Exactly solvable pieces for the SU(4) Heisenberg model on the simple cubic lattice

SU(4) spins, each with four colours, sit on the infinite simple cubic lattice. Its 3D cell has one site (A), and A(1,0,0) is A shifted by (1,0,0) cells. Each cell's three bonds are equivalent, with J = 1: A–A(1,0,0), A–A(0,1,0), A–A(0,0,1).
H = Σ J Pᵢⱼ counts each bond once, and Pᵢⱼ swaps two sites' colours. Bound the ground-state energy per site, e.

Let p be the mean of ⟨P⟩ over the bonds. There are 3 bonds per site, so e = 3p. An operator inequality on a small piece, averaged over its symmetry copies, constrains p in any state. Minimizing e under such constraints gives a lower bound. A piece's sites are numbered as listed. The sum C of all swaps within a set equals Σ (column − row) over the boxes of its Young diagram, which has at most four rows, and subsets' diagrams combine by the Littlewood–Richardson rule. Diagrams are given by row lengths, in the order of the C terms.

Single bonds allow −1 ≤ p ≤ 1, so e ≥ −3, with the optimum p = −1.

Stars.
(a) On the six-arm star {A, A(1,0,0), A(−1,0,0), A(0,1,0), A(0,−1,0), A(0,0,1), A(0,0,−1)}, P₁₂+P₁₃+P₁₄+P₁₅+P₁₆+P₁₇ = C(1…7) − C(2…7) has minimum −3, at [2³,1] [2³] (C = −6, −3), [3,2,1,1] [3,2,1] (C = −3, 0) and [4,1³] [4,1,1] (C = 0, 3), and next −2. Its six bonds give 6p ≥ −3, which the last optimum's −6 violates.
By (a), e = (1/2)(6p) ≥ −3/2, now at p = −1/2.

Complete multipartite pieces gain nothing, as p = −1/2 still satisfies the one inequality kept for these pieces: 4p ≥ −4, from equal weights on the square {A, A(1,1,0), A(1,0,0), A(0,1,0)} (opposite corners first).

Trial states give upper bounds.
A group of n sites, antisymmetrized in n colours, has P = −1 inside. Between groups of n and m sites with s colours in common, ⟨P⟩ = s/(nm).
Colour {A, A(0,0,−1)} with 1,2 and {A(0,0,1), A(0,0,2)} with 3,4, and repeat by (1,1,0), (1,0,−2) and (1,−1,0). Then p = (2 × (−1) + 10 × 0)/12 = −1/6, so e ≤ −1/2 = −0.5.
Colour {A, A(−1,0,0), A(0,1,0), A(−1,1,0)} with 1,2,3,4, and repeat by (1,1,−1), (1,0,1) and (1,−1,−1). Then p = (4 × (−1) + 8 × 1/4)/12 = −1/6, so e ≤ −1/2 = −0.5.
Random colours have e = 3/4, and the first state gains 5/4 on that.

Each row keeps the pieces above it, except in the last column. Gaps run from the exact fractions above to the −1/2 of the first state, relative to that gain.
pieces added | inequalities kept for these pieces (the strongest for each left side) | e ≥ | gap | e ≥ from these and single bonds
single bonds | 2 | −3.0000 | 200% | −3.0000
stars | 1 | −1.5000 | 80% | −1.5000
complete multipartite pieces | 1 | −1.5000 | 80% | −3.0000

So −1.5000 ≤ e ≤ −0.5000.

With unweighted pieces alone, the bound depends on the number of colours as follows:
colours | inequalities that decide | e ≥
2 | 6p ≥ −1 (six-arm star) | −1/2
3 | 6p ≥ −2 (six-arm star) | −1
4 | 6p ≥ −3 (six-arm star) | −3/2
5 | 6p ≥ −4 (six-arm star) | −2
6 | 6p ≥ −5 (six-arm star) | −5/2
8 | p ≥ −1 (bond) | −3